Testing a bound from the variance for a hindered plane rotor

(a) A plane rotor has H = −d²/dθ² + V with V = −(1/4) cos θ, on 2π-periodic functions and in units of its rotational constant. E₀ is its lowest energy among states odd in θ. Writing ψ = f(θ) sin θ turns H into −∇² + V on f, where ∇²f = f″ + 2f′ cot θ, with weight sin²θ, and V gains the constant 1. With c = cos θ ∈ [−1, 1] and the constant 1 included, V = 1 − c/4. The state f = 1 − c/4 has mean energy η and variance σ². Let C = η − σ²/3, which is Temple's formula with the free problem's first spacing. Prove or refute the claim E₀ ≥ C.
(b) As in (a), with V = −cos θ (which becomes 1 − c).

Bounds are rounded outwards (lower ones down, upper ones up), energy variances are rounded up, and in the proof C is rounded towards E₀. Gaps and percentages come from the rounded numbers as printed.

(a) For f = 1 − c/4, (H − 1)f = c²/16 − c. Averaging over the normalized measure, ⟨cⁿ⁺²⟩/⟨cⁿ⟩ = (n + 1)/(n + 4) and odd moments vanish, so ⟨c²⟩ = 1/4 and ⟨c⁴⟩ = 1/8. Then
  ‖f‖² = ⟨c²/16 − c/2 + 1⟩ = 1/64 + 1 = 65/64
  (f, (H − 1)f) = ⟨−c³/64 + 5c²/16 − c⟩ = 5/64
  ‖(H − 1)f‖² = ⟨c⁴/256 − c³/8 + c²⟩ = 1/2048 + 1/4 = 513/2048
so η = 1 + (5/64)/(65/64) = 14/13 and σ² = (513/2048)/(65/64) − (1/13)² < 0.241. Exactly, σ² = 6509/27040, so C = 14/13 − (6509/27040)/3 = 80851/81120 > 0.996683. Temple's inequality would need a proof that the rest of the spectrum in this sector lies above 14/13 + 3 = 53/13.

Take f = 1 + c/12, so that f′ = −(1/12) sin θ. Averaging over the normalized measure, ⟨cⁿ⁺²⟩/⟨cⁿ⟩ = (n + 1)/(n + 4) and odd moments vanish, so ⟨c²⟩ = 1/4. Then
  norm = ⟨c²/144 + c/6 + 1⟩ = 1/576 + 1 = 577/576
  kinetic = ⟨−c²/144 + 1/144⟩ = −1/576 + 1/144 = 1/192
  potential = ⟨−c³/576 − 5c²/144 − c/12 + 1⟩ = −5/576 + 1 = 571/576
and E₀ ≤ (1/192 + 571/576)/(577/576) = 574/577 < 0.994801. That is less than C, so the claim is false.

A valid lower bound. For real W(θ), integrating ‖f′ + Wf‖² by parts gives H = A†A + U, with A = d/dθ + W and U = V + div W − W², where div W = W′ + 2W cot θ. As A†A ≥ 0, E₀ ≥ inf U, and a number lies under U if the difference can be written with no negative term. With W = a sin θ, U = a²c² + (3a − 1/4)c + 1 − a², and inf U is largest near a = 0.0831. For W = (1/12) sin θ,
  div W = c/4 and W² = 1/144 − c²/144
  U = c²/144 + 143/144
  U − 143/144 = c²/144 ≥ 0
so E₀ ≥ 143/144 > 0.993055.

So 0.993055 ≤ E₀ ≤ 0.994801, a gap of 0.14% of the height above the bottom of the well (1.24). Numerically (uncertified) E₀ ≈ 0.9947973. On the same scale the lower bound misses it by 0.14%, and the upper by 0.00030%. C ≈ 0.9966839 lies above the numerical E₀ by 0.15% of that scale. The next level in this sector is near 4.00, against η ≈ 1.08.

(b) For f = 1 − c/4, (H − 1)f = c²/4 − 7c/4. Averaging over the normalized measure, ⟨cⁿ⁺²⟩/⟨cⁿ⟩ = (n + 1)/(n + 4) and odd moments vanish, so ⟨c²⟩ = 1/4 and ⟨c⁴⟩ = 1/8. Then
  ‖f‖² = ⟨c²/16 − c/2 + 1⟩ = 1/64 + 1 = 65/64
  (f, (H − 1)f) = ⟨−c³/16 + 11c²/16 − 7c/4⟩ = 11/64
  ‖(H − 1)f‖² = ⟨c⁴/16 − 7c³/8 + 49c²/16⟩ = 1/128 + 49/64 = 99/128
so η = 1 + (11/64)/(65/64) = 76/65 and σ² = (99/128)/(65/64) − (11/65)² = 6193/8450. So C = 76/65 − (6193/8450)/3 = 23447/25350 > 0.9249. Temple's inequality would need a proof that the rest of the spectrum in this sector lies above 76/65 + 3 = 271/65.

Take f = 1 + c/3, so that f′ = −(1/3) sin θ. Averaging over the normalized measure, ⟨cⁿ⁺²⟩/⟨cⁿ⟩ = (n + 1)/(n + 4) and odd moments vanish, so ⟨c²⟩ = 1/4. Then
  norm = ⟨c²/9 + 2c/3 + 1⟩ = 1/36 + 1 = 37/36
  kinetic = ⟨−c²/9 + 1/9⟩ = −1/36 + 1/9 = 1/12
  potential = ⟨−c³/9 − 5c²/9 − c/3 + 1⟩ = −5/36 + 1 = 31/36
and E₀ ≤ (1/12 + 31/36)/(37/36) = 34/37 < 0.9190. That is less than C, so the claim is false.

A valid lower bound. With W = a sin θ, U = a²c² + (3a − 1)c + 1 − a², and inf U is largest near a = 0.319. For W = (1/3) sin θ,
  div W = c and W² = 1/9 − c²/9
  U = c²/9 + 8/9
  U − 8/9 = c²/9 ≥ 0
so E₀ ≥ 8/9 > 0.8888.

So 0.8888 ≤ E₀ ≤ 0.9190, a gap of 1.6% of the height above the bottom of the well (1.92). Numerically (uncertified) E₀ ≈ 0.91806. On the same scale the lower bound misses it by 1.5%, and the upper by 0.049%. C ≈ 0.92493 lies above the numerical E₀ by 0.36% of that scale. The next level in this sector is near 4.03, against η ≈ 1.17.